A particle in a polyiamond of 38 triangles

·· ·· ▲A ▼B ▲C ▼D ▲E ·· ▲F ·· ··
·· ▲G ▼H ▲I ▼J ▲K ▼L ▲M ▼N ▲O ··
·· ▼P ▲Q ▼R ▲S ▼T ▲U ▼V ▲W ▼X ▲Y
▼Z ▲a ▼b ▲c ▼d ▲e ▼f ▲g ▼h ▲i ··
·· ▼j ·· ▼k ·· ·· ·· ▼l ·· ·· ··

These equilateral triangles of side 1 are joined along their common edges. Bound the lowest eigenvalue λ₁ of the continuum −∇² with hard walls. How fast do the bounds converge?

Bounds are rounded outwards (lower ones down, upper ones up), and the tabulated levels μ are rounded down. Gaps and errors come from the printed numbers.

The area is 19√3/2, so Faber–Krahn gives λ₁ ≥ 1.104. Along the three lattice directions, chord lengths ℓ are at most (5, 5, 5) in J; (5, 5, 4) in I, K, R, T, U and f; (5, 4, 4) in L, M, S, V, d and e. Each chord costs at least π²/ℓ², |∇ψ|² is 2/3 of the three squared derivatives' sum, and no triangle, listed or not, has a smaller Σ1/ℓ² than the first, so λ₁ ≥ (2π²/3)(1/25 + 1/25 + 1/25) ≥ 0.7895.

Crouzeix–Raviart functions are linear on each triangle and match only at edge midpoints. Their lowest level μ obeys μu = 16u − 4s, where s sums u over the other edges of an edge's two triangles. By Collatz–Wielandt, the largest s/u for any positive u on the 46 inner edges bounds μ from below:

edge | u | s | s/u ≤
AB | 15 | 26 + 27 = 53 | 3.534
AH | 26 | 15 + 26 + 53 = 94 | 3.616
BC | 27 | 15 + 28 + 56 = 99 | 3.667
CD | 28 | 27 + 56 + 20 = 103 | 3.679
CJ | 56 | 27 + 28 + 71 + 80 = 206 | 3.679
DE | 20 | 28 + 44 = 72 | 3.600
EL | 44 | 20 + 76 + 65 = 161 | 3.660
FN | 20 | 49 + 25 = 74 | 3.700
GH | 26 | 26 + 17 + 53 = 96 | 3.693
GP | 17 | 26 + 35 = 61 | 3.589
HI | 53 | 26 + 26 + 71 + 73 = 196 | 3.699
IJ | 71 | 56 + 53 + 73 + 80 = 262 | 3.691
IR | 73 | 53 + 71 + 64 + 82 = 270 | 3.699
JK | 80 | 56 + 71 + 76 + 92 = 295 | 3.688
KL | 76 | 44 + 80 + 92 + 65 = 281 | 3.698
KT | 92 | 80 + 76 + 92 + 92 = 340 | 3.696
LM | 65 | 44 + 76 + 49 + 71 = 240 | 3.693
MN | 49 | 20 + 65 + 71 + 25 = 181 | 3.694
MV | 71 | 65 + 49 + 82 + 66 = 262 | 3.691
NO | 25 | 20 + 49 + 23 = 92 | 3.680
OX | 23 | 25 + 42 + 18 = 85 | 3.696
PQ | 35 | 17 + 64 + 46 = 127 | 3.629
QR | 64 | 73 + 35 + 46 + 82 = 236 | 3.688
Qb | 46 | 35 + 64 + 30 + 41 = 170 | 3.696
RS | 82 | 73 + 64 + 92 + 73 = 302 | 3.683
ST | 92 | 92 + 82 + 73 + 92 = 339 | 3.685
Sd | 73 | 82 + 92 + 50 + 46 = 270 | 3.699
TU | 92 | 92 + 92 + 82 + 73 = 339 | 3.685
UV | 82 | 71 + 92 + 73 + 66 = 302 | 3.683
Uf | 73 | 92 + 82 + 46 + 50 = 270 | 3.699
VW | 66 | 71 + 82 + 42 + 46 = 241 | 3.652
WX | 42 | 23 + 66 + 46 + 18 = 153 | 3.643
Wh | 46 | 66 + 42 + 39 + 23 = 170 | 3.696
XY | 18 | 23 + 42 = 65 | 3.612
Za | 12 | 30 + 12 = 42 | 3.500
ab | 30 | 46 + 12 + 12 + 41 = 111 | 3.700
aj | 12 | 12 + 30 = 42 | 3.500
bc | 41 | 46 + 30 + 50 + 25 = 151 | 3.683
cd | 50 | 73 + 41 + 25 + 46 = 185 | 3.700
ck | 25 | 41 + 50 = 91 | 3.640
de | 46 | 73 + 50 + 46 = 169 | 3.674
ef | 46 | 73 + 46 + 50 = 169 | 3.674
fg | 50 | 73 + 46 + 39 + 25 = 183 | 3.660
gh | 39 | 46 + 50 + 25 + 23 = 144 | 3.693
gl | 25 | 50 + 39 = 89 | 3.560
hi | 23 | 46 + 39 = 85 | 3.696

So μ ≥ 16 − 4×37/10 = 6/5, from FN, ab and cd. Liu's bound 1/λ₁ ≤ 1/μ + (0.1893h)² allows for what such functions miss on triangles of side h. With h = 1 it gives λ₁ ≥ 1.150. From above, take a continuous piecewise linear ψ with these values on the lattice with h = 1/2, where dots lie on the wall:

             ·   ·   ·   ·   ·       ·
           ·   4   6   6   5   ·   ·   ·
         ·   6  10  12  12   8   ·   2   ·
       ·   6  12  16  17  15  11   7   4   ·
     ·   4  10  16  19  19  16  12   8   3   ·
       ·   6  12  17  19  18  15  10   5   2   ·
 ·   ·   ·   7  12  14  15  13  10   6   ·   ·   ·
   ·   1   3   6   8   8   8   7   5   2   ·
     ·   1   ·   3   ·   ·   ·   2   ·   ·   ·
       ·   ·   ·   ·           ·   ·
         ·       ·               ·

With Σψ² = 6065 and Σψψ′ = 16523 over neighbouring pairs, λ₁ ≤ 32(18195 − 16523)/(18195 + 16523) ≤ 1.542. On finer meshes, the same two methods give:

h | edges | μ | lower | upper | gap/upper | time
1/2 | 206 | 1.37177 | 1.3551 | 1.5305 | 11% | 20 ms
1/4 | 868 | 1.41287 | 1.40841 | 1.47218 | 4.3% | 30 ms
1/8 | 3560 | 1.42894 | 1.42779 | 1.45203 | 1.7% | 0.1 s
1/16 | 14416 | 1.4353507 | 1.435062 | 1.444613 | 0.66% | 1.1 s (also bounding λ₂ to λ₅)

Given λ₂ ≥ 2.93 from the last mesh, Lehmann–Goerisch with 3233 quartic functions narrows this to 1.439792 ≤ λ₁ ≤ 1.439834.

Against λ₁ ≈ 1.439813, halving h divides the lower bound's error by 2.70, 2.61 and 2.53 in turn, and the upper bound's by 2.80, 2.65 and 2.55. The widest corners are 300°, where ψ grows as r^(3/5), so the factor should tend to 2^(6/5) = 2.30 rather than 4.